Density-matrix conditions for a 10-site piece of the triangular lattice in the Hubbard model

The sites, with one orbital each, lie on a triangular grid:

 1   2           3
       4   5   6   7
         8   9
          10

The 14 nearest-neighbour bonds are 1–2, 4–5–6–7, 8–9–10, 2–4, 3–6, 3–7, 4–8, 5–8, 5–9, 6–9 and 8–10. The Hamiltonian is H = −t Σ hᵢⱼ + Σ εᵢnᵢ + U Σ nᵢ↑nᵢ↓, where hᵢⱼ = Σσ (c†ᵢσ cⱼσ + h.c.) hops along a bond. Here t = 1 and U = 2, so energies are in units of t. The site energy εᵢ is −2 on site 1, and 0 elsewhere.

We bound E₀, the lowest energy of this finite lattice model with eight electrons and any spin, by minimizing ⟨H⟩ under conditions that every two-electron density matrix obeys. The dual solutions are verified in interval arithmetic.

Bounds are rounded outwards (lower ones down, upper ones up). Gaps, gains and their percentages come from the printed numbers.

The one-electron levels are −3.371, −2.470, −1.890, −0.859, −0.109, 0.545, 1, 1.498, 1.803 and 1.852, so eight free electrons close a shell below a gap of 0.750. The best determinant found, which breaks spin symmetry with |n↑ − n↓| up to 0.22, gives E₀ ≤ −13.4654 and a Lanczos vector of spin 0 over 44,100 determinants gives E₀ ≤ −13.9097, a correlation energy of 0.4443.

Averaged over spin rotations and the symmetry (3↔7), the one- and two-electron density matrices have 1883 distinct entries, which fix ⟨H⟩ and are tied by ⟨Σnᵢ⟩ = 8 and ⟨c†c(Σnᵢ − 8)⟩ = 0. Condition D asks for ⟨A†A⟩ ≥ 0 for every combination A of products cc, which gives blocks of 55 singlet and 45 triplet pairs. Alone, it lets all 28 electron pairs take the ground state of two electrons with the one-body terms divided by 7. That energy is at least −0.8616 for a singlet and −0.8343 for a triplet, so E₀ ≥ 28×(−0.8616) = −24.1248. This puts 7.32 electrons in one orbital.

Q does the same for c†c†, and G for c†c less a constant, with 100 charge and 100 spin operators. T1 and T2 ask for ⟨A†A + AA†⟩ ≥ 0 with A made of ccc or of c†cc, in which three-electron terms cancel. Here their terms lie on at most two sites or on one of the 21 connected triples. Symmetry splits the blocks further.

conditions | largest block | seconds | E₀ ≥ | gap/correlation energy
DQ | 46 | 3.3 | −14.800 | 200%
DG | 82 | 4.3 | −14.052 | 32%
DQG | 82 | 4.9 | −14.0021 | 21%
DQG + T1 | 110 | 6.1 | −13.9830 | 16%
DQG + T2 terms within a bond | 84 | 4.7 | −14.0011 | 21%
DQG + T2 terms on any two sites | 228 | 6.9 | −13.9891 | 18%
DQG + T1 + T2 | 339 | 21 | −13.9479 | 8.6%

The optima found violate the missing conditions by these lowest eigenvalues, for A with a unit vector of coefficients over distinct products of spin orbitals.

optimum | Q (singlet, triplet) | G (charge, spin) | T1 (spin ½, 3/2) | T2 (spin ½, 3/2)
D | −2.8, −2.8 | −3.6, −22 | −2.7, −2.0 | −14, −13
DQ | imposed | −0.15, −0.18 | −0.041, −0.019 | −0.20, −0.17
DG | −0.057, −0.0019 | imposed | −0.032, −0.0013 | −0.037, −0.0060
DQG | imposed | imposed | −0.0058, −0.00015 | −0.0098, −0.0055
DQG + T1 | imposed | imposed | imposed | −0.0054, −0.0041

A most violated T2 operator at the DQG optimum has 3%, 72% and 25% of its weight on one, two and three sites. Of the 0.0542 that T1 and T2 gain together, T1 alone brings 35% and T2 within bonds 2%. Taking one block out of DQG lowers its unrounded bound by 0.225 for G's spin block, 0.072 for D's singlets, 0.049 for Q's singlets, 0.020 for G's charge block and 0.006 for D's triplets, and by under 0.001 for Q's triplets. Some of the uncertified optimal moments compare with the symmetry-averaged trial state's as follows.

moment | DQ | DQG | all five | trial state
⟨n₁⟩ | 1.368 | 1.477 | 1.494 | 1.501
⟨n₂⟩ | 0.763 | 0.723 | 0.719 | 0.717
⟨n₃⟩ | 0.665 | 0.647 | 0.645 | 0.644
⟨n₄⟩ | 0.886 | 0.907 | 0.909 | 0.915
⟨n₅⟩ | 0.722 | 0.697 | 0.694 | 0.693
⟨n₁↑n₁↓⟩ | 0.377 | 0.499 | 0.519 | 0.526
⟨n₂↑n₂↓⟩ | 0.034 | 0.076 | 0.078 | 0.079
⟨n₃↑n₃↓⟩ | 0.018 | 0.062 | 0.064 | 0.065
⟨n₄↑n₄↓⟩ | 0.071 | 0.133 | 0.143 | 0.152
⟨n₅↑n₅↓⟩ | 0.028 | 0.066 | 0.074 | 0.080
⟨h₁₂⟩ | 1.539 | 1.444 | 1.442 | 1.448
⟨h₂₄⟩ | 0.898 | 0.956 | 0.957 | 0.954
⟨h₃₆⟩ | 1.171 | 1.179 | 1.187 | 1.197
⟨h₃₇⟩ | 1.249 | 1.246 | 1.248 | 1.251
⟨h₄₅⟩ | 1.214 | 1.175 | 1.201 | 1.224
⟨S₁·S₂⟩ | −0.529 | −0.280 | −0.272 | −0.270
⟨S₂·S₄⟩ | −0.194 | −0.126 | −0.119 | −0.116
⟨S₃·S₆⟩ | −0.282 | −0.168 | −0.167 | −0.168
⟨S₃·S₇⟩ | −0.341 | −0.188 | −0.187 | −0.186
natural occupation 3 | 1.960 | 1.959 | 1.960 | 1.963
natural occupation 4 | 1.823 | 1.832 | 1.865 | 1.898
natural occupation 5 | 0.106 | 0.144 | 0.123 | 0.099
natural occupation 6 | 0.040 | 0.036 | 0.032 | 0.031

As the electron number N varies, the first three rungs give these lower bounds.

N | best determinant | trial spin | E₀ ≤ | DQ | DG | DQG | last gap/correlation energy
4 | −10.639 | 0 | −10.758 | −10.889 | −10.775 | −10.770 | 10%
5 | −12.022 | 1/2 | −12.236 | −12.548 | −12.315 | −12.271 | 16%
6 | −13.191 | 0 | −13.534 | −14.031 | −13.569 | −13.558 | 7.0%
7 | −13.565 | 1/2 | −13.900 | −14.623 | −14.020 | −13.983 | 25%
8 | −13.4654 | 0 | −13.9097 | −14.800 | −14.052 | −14.0021 | 21%
9 | −12.877 | 1/2 | −13.297 | −14.426 | −13.557 | −13.486 | 45%
10 | −11.980 | 0 | −12.520 | −13.703 | −12.754 | −12.679 | 29%